Ising trigonal bipyramid of five spins with a uniform cavity mode

With Pauli matrices X, Y, Z, and no cut-off on the quanta, whose energy is the unit,
H = h + a†a + gV(a + a†), g = 0.2,
h = 0.5(X₁ + X₂ + X₃ + X₄ + X₅) − 0.25(Z₁Z₂ + Z₁Z₃ + Z₁Z₄ + Z₁Z₅ + Z₂Z₃ + Z₂Z₄ + Z₂Z₅ + Z₃Z₄ + Z₃Z₅),
V = Z₁ + Z₂ + Z₃ + Z₄ + Z₅.
Enclose the lowest energy E.

Bounds are rounded outwards (lower ones down, upper ones up). Gaps come from the printed numbers.

h has the lowest level −3.050. With |A|² = A†A, dropping |a + gV|² leaves h − 0.04V² ≥ −3.810, where
V² = 5 + 2(Z₁Z₂ + Z₁Z₃ + Z₁Z₄ + Z₁Z₅ + Z₂Z₃ + Z₂Z₄ + Z₂Z₅ + Z₃Z₄ + Z₃Z₅ + Z₄Z₅).
The bound ignores the commutators
C = [h, V] = −i(Y₁ + Y₂ + Y₃ + Y₄ + Y₅),
D = [V, C] = −2(X₁ + X₂ + X₃ + X₄ + X₅),
C†C = 5 + 2(Y₁Y₂ + Y₁Y₃ + Y₁Y₄ + Y₁Y₅ + Y₂Y₃ + Y₂Y₄ + Y₂Y₅ + Y₃Y₄ + Y₃Y₅ + Y₄Y₅).

Eigenstates have ⟨[H, Va]⟩ = ⟨(C − V)a − gV²⟩ = 0. Adding cg times this and its adjoint turns the square into |a + g(1 − c)V − gcC|², and leaves h − g²[(1 + c²)V² − c(1 − c)D + c²C†C]. Its lowest level, a lower bound on E for any c, is at least −3.805 at c = 0.03, −3.803 at 0.05, −3.802 at 0.1, −3.807 at 0.15 and −3.818 at 0.2 (near the best of eleven values tried, 20 ms in all). For c = 0.1 the operator is
h − 0.0404V² + 0.0036D − 0.0004C†C = −0.204 + 0.4928(X₁ + X₂ + X₃ + X₄ + X₅) − 0.0008(Y₁Y₂ + Y₁Y₃ + Y₁Y₄ + Y₁Y₅ + Y₂Y₃ + Y₂Y₄ + Y₂Y₅ + Y₃Y₄ + Y₃Y₅ + Y₄Y₅) − 0.3308(Z₁Z₂ + Z₁Z₃ + Z₁Z₄ + Z₁Z₅ + Z₂Z₃ + Z₂Z₄ + Z₂Z₅ + Z₃Z₄ + Z₃Z₅) − 0.0808Z₄Z₅.

The adiabatic bound works with the coordinate q = (a + a†)/2 instead. The zero-point energy of an oscillator of frequency κ gives a†a ≥ (1 − κ²)q² − (1 − κ)/2, and what is left can be minimized at each q. The lowest level of h + 0.4qV is concave in q, so it lies above its chords, and its slope is at most 2 in size. At q = 0, ±0.2, …, ±1.2 it is at least −3.051, −3.309, −3.65, −4.003, −4.365, −4.732, −5.103. With κ = 0.25 the worst piece is −2.897 − 1.835q + 0.9375q² − 0.375, at q ≈ 0.979, so E ≥ −4.170. A finer and wider grid gives −4.169 at κ = 0.25, and a coherent state at q = 0.9 gives E ≤ −3.737.

Ritz gives −3.492 with 1 quantum, −3.667 with 2, −3.7539 with 4 and −3.7603099 with 8. From below, E ≥ x if every 32×32 pivot Fₙ = h + n − x − (n + 1)g²VFₙ₊₁⁻¹V is positive, where a completed square shows Fₙ ≥ n/2 for large n. With that and Ritz at 18 quanta, E is in [−3.7603131, −3.7603130] (70 ms). Relative to the shift from h's level (≈ 0.710) the gaps are 7.0% (square), 5.9% (commutator) and 58% (adiabatic).

uncertified means | h | V² | D | C†C
lowest level at c = 0 | −2.98 | 20.69 | 4.82 | 2.95
at c = 0.1 | −2.97 | 20.87 | 4.71 | 3.02
Ritz state, with ⟨a†a⟩ ≈ 0.79 | −2.92 | 21.41 | 4.25 | 4.16

As g varies, with the lower bounds on the left:
g | square | commutator (c) | adiabatic (κ) | E | coherent state
0.05 | −3.093 | −3.092 (0.15) | −3.199 (0.8) | [−3.087, −3.086] | −3.050
0.1 | −3.225 | −3.221 (0.1) | −3.450 (0.6) | [−3.203, −3.202] | −3.148
0.15 | −3.459 | −3.452 (0.1) | −3.766 (0.4) | [−3.420, −3.419] | −3.380
0.2 | −3.810 | −3.802 (0.1) | −4.169 (0.25) | [−3.761, −3.760] | −3.737
0.3 | −4.905 | −4.896 (0.05) | −5.321 (0.1) | [−4.859, −4.858] | −4.849
0.4 | −6.544 | −6.537 (0.03) | −6.986 (0.05) | [−6.507, −6.506] | −6.499